One electron on the bare nuclei of C₄H₇Cl (SMILES C=CCCCl)

The 12 nuclei of C₄H₇Cl are fixed by this idealized Z-matrix, in bohr and degrees:
C1
C2 C1 2.55
C3 C2 2.85 C1 124
C4 C3 2.9 C2 111 C1 −115
Cl5 C4 3.35 C3 111 C2 180
H6 C1 2.05 C2 121 C3 180
H7 C1 2.05 C2 122 C3 0
H8 C2 2.05 C1 119 H6 0
H9 C3 2.05 C2 110 C1 5
H10 C3 2.05 C2 108 C1 120
H11 C4 2.05 C3 111 C2 −60
H12 C4 2.05 C3 111 C2 60
One nonrelativistic electron in ℝ³ has H = −½Δ − Σ Zᵢ/rᵢ in atomic units. We enclose the deepest levels of this ion, C₄H₇Cl⁴⁷⁺.

Bounds are rounded outwards (lower ones down, upper ones up). Percentages come from the printed numbers.

Near a nucleus Z, the other 11 attract by Φ + U₁ + U₂ + …, where the multipole Uₗ has the angular mean square (Mₗrˡ)²/(2l+1), so M₁ is the field. Its 1s level should be near e = −Z²/2 − Φ. Distances are shown rounded, but all sums use them unrounded.
Cl5: Φ = 6/9.58 + 6/7.73 + 6/5.16 + 6/3.35 + 1/11.4 + 1/9.68 + 1/8.56 + 1/5.46 + 1/5.59 + 2×1/4.43 ≈ 5.478, so e ≈ −149.978. The fields, 0.53 from C4, 0.23 from C3, 0.10 from C2, 0.065 from C1 and 7 more, combine to M₁ = 1.07; M₂ = 0.227 and M₃ = 0.054.

Cutting space into disjoint balls and their exterior, with Neumann conditions, lowers every level. For a nucleus alone in a ball of radius d, the slopes of hydrogen's regular s and p solutions at Zd give floors, in units of Z²: Cl (d = 0.9) has its first two levels above −0.501×289 and −0.126×289; C (d = 0.7) has no level under −0.522×36; H (d = 0.6) has no level under −2.557. In Cl5's ball the others attract by at most Σ Z/(distance − 0.9) ≈ 6/8.68 + 6/6.83 + 6/4.26 + 6/2.45 + 1/10.5 + 1/8.78 + 1/7.66 + 1/4.56 + 1/4.69 + 2×1/3.53, which rounds up to 6.8. The exterior's potential is harmonic, so it is lowest on some ball's surface. For each ball, here are that attraction, the floors under its first two levels, and the floor under the potential on its surface.
ball | others | first | second | surface
C1 | 10.2 | −29.0 | – | −18.8
C2 | 12.4 | −31.2 | – | −21.0
C3 | 13.6 | −32.4 | – | −22.2
C4 | 14.2 | −33.0 | – | −22.8
Cl5 | 6.8 | −151.6 | −43.3 | −25.7
H9 (the worst H) | 13.9 | −16.5 | – | −15.6
So at most one level lies under ρ = −43.3, set by Cl5's second level, and the ground energy is at least −151.6, against −1152 for the united atom. The balls tried give no ρ a full hartree above the 1s levels of C, so those aren't enclosed.

With that count, Temple's lower bound lies about σ²/(−43.3 − e) under the energy of a trial function with variance σ². A plain 1s has σ² ≈ M₁²/Z² + 9M₂²/2Z⁴ + 45M₃²/Z⁶. The factor 1 + Σ Uₗ(1/(lZ²) + r/((l+1)Z)), over l ≤ L, cancels those multipoles and gains about 9M₁²/4Z⁴ + 15M₂²/2Z⁶ + 525M₃²/8Z⁸.
Cl5: σ² ≈ 1.07²/289 + 0.227²/18560 + 0.054²/536390 ≈ 0.0040, and with every remainder bounded it is at most 0.0040, costing 0.0040/107 = 3.7×10⁻⁵. Polarizing gains 3.1×10⁻⁵ + 1.6×10⁻⁸ + 2.7×10⁻¹¹, and leaves σ² ≤ 3.0×10⁻⁶, 1.3×10⁻⁸, 6.8×10⁻⁹ for L = 1, 2, 3.

Temple's and Ritz's bounds take 0.1 s of interval arithmetic. The table has the level's enclosure without polarization, its widths before rounding as L grows, and the best enclosure.
level | near | L=0 | widths at L=1, 2, 3 | best | width/Φ
1 | Cl5 | [−149.977948, −149.977910] | 3×10⁻⁸, 1×10⁻¹⁰, 7×10⁻¹¹ | [−149.977941119, −149.977941118] | 2×10⁻⁸%

To more digits Cl5's e is in [−149.9779106, −149.9779105], so level 1 lies between 3.05×10⁻⁵ and 3.07×10⁻⁵ below it. The balls' −151.6 was 1.1% too low.